Frustrating spins 1 on a hexagonal bipyramid

All 8 sites have spin s = 1. H = Σ J Sᵢ·Sⱼ over 18 bonds:
J = 4 on 1–7, 2–8, 3–7, 4–8, 5–7, 6–8
J = 1 on 1–8, 2–7, 3–8, 4–7, 5–8, 6–7
J = x on 1–2, 1–6, 2–3, 3–4, 4–5, 5–6
As x rises from 0, bound the first point x* at which the ground state's total spin changes.

Bounds are rounded outwards (lower ones down, upper ones up), and the intercepts and slopes of the states' lines are rounded up. Percentages come from the printed bounds.

Write H = A + xB. For x ≤ 0, Lieb–Mattis applies to the sublattices {1…6} and {7,8}, of spins 6×1 = 6 and 2×1 = 2, so S = 4. Let E be the lowest energy with S = 4, and F that of the other 8 sectors. Certified diagonalization (<0.1 s) gives, at x = 0:
S | multiplets | energy ≥ | slope ⟨B⟩ ≤
0 | 91 | −26.965 | −6.908
1 | 232 | −28.375 | −5.190
2 | 280 | −30.697 | −2.355
3 | 238 | −33.531 | 1.284
4 | 154 | −36.668 | 5.634
5 | 76 | −23.421 | 5.819
6 | 28 | −8.003 | 5.852
7 | 7 | 9.999 | 6.001
The one sector left out has energy ≥ 29.999.

Split B into solvable pieces, with S(…) summing spins:
  0.5 S₁·S(2,6) ≥ −0.5×1×(2 + 1) = −1.5; likewise S₂·S(1,3), S₃·S(2,4), S₄·S(3,5), S₅·S(4,6) and S₆·S(1,5)
Pairs in several pieces get their full J: 2×0.5 = 1 on 1–2 (and pairs equivalent by symmetry). So B ≥ −6×1.5 = −9. By Weyl, F ≥ −33.531 − 9x while E's state at x = 0 gives E ≤ −36.667 + 5.634x, so x* ≥ 3.136/14.634 ≥ 0.214.

E and F are concave, so they lie above their chords and below their states' lines ⟨A⟩ + x⟨B⟩. The spin holds while one of E's lines is under F's chords, and has changed once one of F's lines is under E's chords. A coarse scan first finds the spin changed at x = 1, so start there.
x = 1: E ≥ −31.148 with line −36.515 + 5.368x, and F ≥ −34.136 (S = 0) with line −26.8 − 7.335x.
  −36.667 + 5.634x minus F's chord is −3.136 at 0 and 3.103 at 1, so x* ≥ 1×3.136/6.239 ≥ 0.50.
  S = 3's line from x = 0, −33.53 + 1.284x, minus E's chord is 3.138 at 0 and −1.098 at 1, so x* ≤ 1×3.138/4.236 ≤ 0.75.
x = 0.6: E ≥ −33.324 with line −36.625 + 5.503x, and F ≥ −32.826 (S = 3) with line −33.454 + 1.049x.
  [0, 0.6] is safe: at worst, at 0.6, −33.323 < −32.826.
  −36.625 + 5.503x minus F's chord is −0.4972 at 0.6 and 3.014 at 1, so x* ≥ 0.6 + 0.4×0.4972/3.5112 ≥ 0.656.
  −33.454 + 1.049x minus E's chord is 0.4994 at 0.6 and −1.257 at 1, so x* ≤ 0.6 + 0.4×0.4994/1.7564 ≤ 0.714.
x = 0.75: E ≥ −32.502 with line −36.595 + 5.459x, and F ≥ −32.675 (S = 3) with line −33.402 + 0.971x.
  −36.595 + 5.459x minus F's chord is −0.4936 at 0.6 and 0.17425 at 0.75, so x* ≥ 0.6 + 0.15×0.4936/0.66785 ≥ 0.7108.
  −33.402 + 0.971x minus E's chord is 0.5046 at 0.6 and −0.17175 at 0.75, so x* ≤ 0.6 + 0.15×0.5046/0.67635 ≤ 0.7120.

So 0.7108 ≤ x* ≤ 0.7120. The width is 0.17% of the lower end, and Weyl's bound reached 30% of that end. To first order in x, S = 3 would cross at (−33.531 + 36.668)/(5.634 − 1.284) ≈ 0.721. Classical spins start to cant near 0.800. Further diagonalization finds a ground state with S = 3 at x = 0.714; S = 0 at x = 1, 1.5, 2, 3, 5 and 10.